A one-dimensional cluster ABCD with contact forces

The real line holds one particle A of mass 3, one particle B of mass 5, one particle C of mass 1 and one particle D of mass 1. H = Σpᵢ²/2mᵢ + Σgᵢⱼδ(xᵢ − xⱼ) over six pairs (ħ = 1), where g(AB) = −2, g(AC) = 1, g(AD) = −2, g(BC) = −2, g(BD) = −1 and g(CD) = −2. Is ABCD stable, and where is the bottom E of its spectrum?

Decimal bounds, including those on the margin of stability, are rounded outwards (lower ones down, upper ones up). Percentages come from the printed bounds.

A pair of reduced mass μ has the cusp exp(−κ|x|), with κ = −μg: κ(AB) = 2 × 15/8 = 15/4, κ(AC) = −1 × 3/4 = −3/4, κ(AD) = 2 × 3/4 = 3/2, κ(BC) = 2 × 5/6 = 5/3, κ(BD) = 1 × 5/6 = 5/6 and κ(CD) = 2 × 1/2 = 1. So AB is bound at −½ × 15/4 × 2 = −15/4, AD is bound at −½ × 3/2 × 2 = −3/2, BC is bound at −½ × 5/3 × 2 = −5/3, BD is bound at −½ × 5/6 × 1 = −5/12 and CD is bound at −½ × 1 × 2 = −1.

Hall–Post: the internal kinetic energy is the sum of the pairs' relative ones with weights (mᵢ + mⱼ)/10, and each weight divides that pair's energy. Dropping the AC repulsion leaves E ≥ −(15/4)/(4/5) − (3/2)/(2/5) − (5/3)/(3/5) − (5/12)/(3/5) − 1/(1/5) = −2435/144 ≥ −16.9098.

Barta: E is at least the least Hψ/ψ of any positive ψ. The product ψ of the six cusps cancels every δ, and decays in each gap at the rate a = Σκ of the pairs spanning it. With vᵢ = −∂ᵢ ln ψ/mᵢ, the twelve orderings up to reflection have
ordering | a | v | Hψ/ψ = −Σ½mv² | probability, rounded to sum to 1
ABCD | 9/2, 13/4, 10/3 | −3/2, 1/4, −1/12, 10/3 | −1309/144 | 0.0961
ABDC | 9/2, 13/4, 23/12 | −3/2, 1/4, 4/3, 23/12 | −901/144 | 0.1671
ACBD | 9/2, 95/12, 10/3 | −3/2, −41/12, 11/12, 10/3 | −2429/144 | 0.0394
ACDB | 9/2, 95/12, 25/4 | −3/2, −41/12, 5/3, 5/4 | −2089/144 | 0.0210
ADBC | 9/2, 29/6, 23/12 | −3/2, −1/3, 7/12, 23/12 | −881/144 | 0.1123
ADCB | 9/2, 29/6, 25/4 | −3/2, −1/3, −17/12, 5/4 | −1201/144 | 0.0344
BACD | 25/4, 13/4, 10/3 | −5/4, 1, −1/12, 10/3 | −1579/144 | 0.0692
BADC | 25/4, 13/4, 23/12 | −5/4, 1, 4/3, 23/12 | −1171/144 | 0.1203
BCAD | 25/4, 29/6, 10/3 | −5/4, 17/12, 1/2, 10/3 | −1561/144 | 0.0465
BDAC | 25/4, 95/12, 23/12 | −5/4, −5/3, 2, 23/12 | −1891/144 | 0.0494
CABD | 23/12, 95/12, 10/3 | −23/12, −2, 11/12, 10/3 | −2231/144 | 0.0926
CBAD | 23/12, 29/6, 10/3 | −23/12, −7/12, 1/2, 10/3 | −1241/144 | 0.1517
The least value, in ACBD, proves E ≥ −2429/144 ≥ −16.8681. The probabilities go as 1/Πa, and averaging with their unrounded values gives E ≤ −9.4944.

The v need not be a gradient. Squaring ∂ᵢ + mᵢvᵢ proves E ≥ −max Σ½mv² whenever the separation speeds of two neighbours, before and after their exchange, add up to at least −2g: 4 for AB, −2 for AC, 4 for AD, 4 for BC, 2 for BD and 4 for CD. The optimum rounds to this, with v reversed and negated in mirror images.
ordering | v | Σ½mv²
ABCD | −1.65, 0.19, 0.68, 3.32 | 9.9164
ABDC | −1.81, 0.24, 1.43, 2.79 | 9.97265
ACBD | −1.01, −2.84, 0.67, 2.56 | 9.962
ACDB | −1.12, −3.04, 0.97, 1.08 | 9.88885
ADBC | −1.9, −0.17, 0.64, 2.64 | 9.93825
ADCB | −1.83, −0.64, −0.65, 1.35 | 9.99565
BACD | −1.2, 0.96, −0.08, 3.15 | 9.94685
BADC | −1.29, 0.66, 1.84, 2.61 | 9.9125
BCAD | −1.18, 1.38, 0.42, 3.23 | 9.91425
BDAC | −1.16, −1.07, 1.75, 1.67 | 9.92465
CABD | −1.46, −1.63, 0.74, 2.65 | 9.9314
CBAD | −2.18, −0.74, 0.89, 3.16 | 9.92615
In CBAD, for instance, CB has 1.44 + 2.56 = 4 with BCAD, BA has 1.63 + 2.37 = 4 with CABD and AD has 2.27 + 1.73 = 4 with CBDA. Hence E ≥ −9.99565.

For an upper bound, let the rate in a gap depend freely on the two groups that it separates: a = 4.9 for A–BCD, 6.2 for B–ACD, 2.2 for C–ABD, 3.1 for D–ABC, 3.7 for AB–CD, 7.4 for AC–BD and 5.3 for AD–BC.
ordering | probability | v | Σ½mv² | contacts Σga
ABCD | 0.0983 | −49/30, 0.24, 0.6, 3.1 | 9.131 | −9.8 − 7.4 − 6.2 = −23.4
ABDC | 0.1385 | −49/30, 0.24, 1.5, 2.2 | 7.691 | −9.8 − 3.7 − 4.4 = −17.9
ACBD | 0.0492 | −49/30, −2.5, 0.86, 3.1 | 13.78 | 4.9 − 14.8 − 3.1 = −13
ACDB | 0.0246 | −49/30, −2.5, 1.2, 1.24 | 11.69 | 4.9 − 14.8 − 6.2 = −16.1
ADBC | 0.0967 | −49/30, −0.4, 0.62, 2.2 | 7.463 | −9.8 − 5.3 − 4.4 = −19.5
ADCB | 0.0343 | −49/30, −0.4, −0.9, 1.24 | 8.331 | −9.8 − 10.6 − 12.4 = −32.8
BACD | 0.0777 | −1.24, 5/6, 0.6, 3.1 | 9.871 | −12.4 + 3.7 − 6.2 = −14.9
BADC | 0.1095 | −1.24, 5/6, 1.5, 2.2 | 8.431 | −12.4 − 7.4 − 4.4 = −24.2
BCAD | 0.0542 | −1.24, 0.9, 11/15, 3.1 | 9.861 | −12.4 + 5.3 − 6.2 = −13.3
BDAC | 0.0547 | −1.24, −1.2, 26/15, 2.2 | 11.49 | −6.2 − 14.8 + 2.2 = −18.8
CABD | 0.1095 | −2.2, −26/15, 0.86, 3.1 | 13.58 | 2.2 − 14.8 − 3.1 = −15.7
CBAD | 0.1528 | −2.2, −0.62, 11/15, 3.1 | 8.993 | −4.4 − 10.6 − 6.2 = −21.2
The unrounded entries give E ≤ −9.6918, and sums of 3, 8 and 24 such functions give −9.7356, −9.7694 and −9.7831 (1.3 s).

Against E ≤ −9.7831, relative gaps are 73% for Hall–Post, 72% for Barta and 1.6% for the unrounded v, whose bound is −9.9353 (30 ms). Dropping the AC repulsion lowers that to −11.281. Uncertified, the optimum's multipliers (and the trial state) give probability 0.148 (0.153) to CBAD, 0.115 (0.128) to ABDC and 0.137 (0.122) to CABD, the trial state's three likeliest orderings, while ⟨δ⟩ is 3.93 (3.94) for AB, 1.10 (1.23) for AC, 2.15 (2.12) for AD, 1.85 (1.84) for BC, 2.03 (2.02) for BD and 1.54 (1.49) for CD.

The same bound on the fragments gives thresholds of at least −6.8962 for C + ABD, −19/4 for AB + CD, at least −4.5926 for D + ABC, at least −4.0598 for A + BCD, −19/6 for AD + BC, at least −2.4082 for B + ACD and −5/12 for AC + BD. So ABCD is stable, by at least 2.8869, or about 30% of |E|.